Ground-state bootstrap of two coupled Kerr oscillators with two-photon driving

Bosonic modes a and b have, with no cut-off on the number of quanta,
  H = a†²a² − 2a†a − 2(a†² + a²) + b†²b² − 2b†b − 2(b†² + b²) + 0.5(a†²b² + b†²a²).
Bound its lowest eigenvalue E₀ on both sides.

Bounds, including derived ones, are rounded outwards (lower ones down, upper ones up). Widths and growth factors come from the printed numbers.

Means are taken in a ground state, averaged over b → −b, a → −a, (a, b) → (b, a) and complex conjugation, so they are real. The equations of motion are
  [a, H] = 2a†a² + a†b² − 4a† − 2a
  [b, H] = b†a² + 2b†b² − 4b† − 2b
Stationarity, ⟨[O, H]⟩ = 0, gives
  O = a²: 4⟨a†a³⟩ + 2⟨a†ab²⟩ − 2⟨a²⟩ − 8⟨a†a⟩ + ⟨b²⟩ − 4 = 0
  O = b²: 2⟨b†a²b⟩ + 4⟨b†b³⟩ + ⟨a²⟩ − 2⟨b²⟩ − 8⟨b†b⟩ − 4 = 0
No operator lowers the ground energy, so ⟨O†[H, O]⟩ ≥ 0:
  O = a: −2⟨a†²a²⟩ − ⟨b†²a²⟩ + 4⟨a²⟩ + 2⟨a†a⟩ ≥ 0
  O = a†: 2⟨a†²a²⟩ + ⟨b†²a²⟩ − 4⟨a²⟩ + 2⟨a†a⟩ − 2 ≥ 0
  O = a†a: −2⟨b†²a²⟩ + 8⟨a²⟩ ≥ 0
  O = a†b: −⟨a†b†²a³⟩ + 2⟨a†²b†a²b⟩ + ⟨b†³a²b⟩ − 2⟨a†b†²ab²⟩ − 4⟨b†a²b⟩ − ⟨b†²a²⟩ + 4⟨a†ab²⟩ + 4⟨a†b†ab⟩ − 2⟨b†²b²⟩ + 4⟨b²⟩ ≥ 0

For a short certificate, H equals −14 + v†Gv, where the positive pivots of G's Gaussian elimination show that it is a sum of squares:
  v = (b², a², b†b, a†a, b†², 1), G = [0.48343, 0.5, 0.07277, 0, 0, −2.015; 0.5, 0.5708, 0, 0, 0, −2; 0.07277, 0, 0.5021, 0, −0.07277, −1.27999; 0, 0, 0, 0.4292, 0, −1.2146; 0, 0, −0.07277, 0, 0.01447, 0.16054; −2.015, −2, −1.27999, −1.2146, 0.16054, 13.97106], pivots ≈ 0.48, 0.054, 0.39, 0.43, 7.4×10⁻⁴, 0.088
So E₀ ≥ −14.

By themselves, squares O†O with O above degree 2 add nothing, since their leading terms can't cancel. They count in the rows that impose both ⟨O†O⟩ ≥ 0 and ⟨O†[H, O]⟩ ≥ 0. The table has the least and greatest ⟨H⟩ that the constraints allow, for all O up to a degree, from exactly checked semidefinite duals. The width between them is relative to 0.794, the best upper bound's gain over the best coherent state, whose energy is about −12.

constraints | free moments | lower | upper | width | seconds
squares only | 9 | −13.469 | none | — | 0.05
both, degree 2 | 13 | −13.469 | −5.742 | 9.7 | 0.1
both, degree 3 | 27 | −13.205 | −10.574 | 3.3 | 0.2
both, degree 4 | 45 | −12.8025 | −12.035 | 0.97 | 0.7
both, degree 5 | 72 | −12.79424207 | −12.725 | 0.087 | 3
both, degree 6 | 104 | −12.794241766 | −12.776 | 0.023 | 18

A trial state with 30 oscillator states a mode gives E₀ ≤ −12.794241765. With constraints left out at degree 5, each bound's distance from the opposite end of the best interval, [−12.794241766, −12.794241765], grows by the factor in brackets:

restriction | lower | upper
O above degree 2 only annihilates | −13.344 (×1.8×10⁶) | −9.925 (×41)
O above degree 2 has at most one creation operator | −12.862 (×2.2×10⁵) | −12.366 (×6.2)
no O above degree 2 mixes modes | −13.219 (×1.4×10⁶) | −8.893 (×56)
⟨O†[H, O]⟩ ≥ 0 only to degree 4, stationarity kept | −12.79424216 (×1.3) | −12.716 (×1.1)
⟨O†O⟩ only to degree 4 | −12.794269 (×89) | −12.686 (×1.6)

With ⟨H⟩ at most the trial state's energy, the constraints bound other means, beside uncertified values.

mean of | certified at degree 5 | an optimum with squares only
a†a | [2.40684, 2.40685] | 2.67
a†²a² | [4.58362, 4.58363] | 5.13
a†² + a² | [3.72276, 3.72277] | 3.58
a†b†ab | [6.00220, 6.00222] | 7.45

The best coherent state, rounded to a = 1.4 and b = 1.4, gives E₀ ≤ −11.995. The ratio ⟨a†²a²⟩/⟨a†a⟩² is in [0.7912, 0.7913], so the number distribution is narrower than Poisson's. The covariance of a†a and b†b is positive, in [0.20927, 0.20935].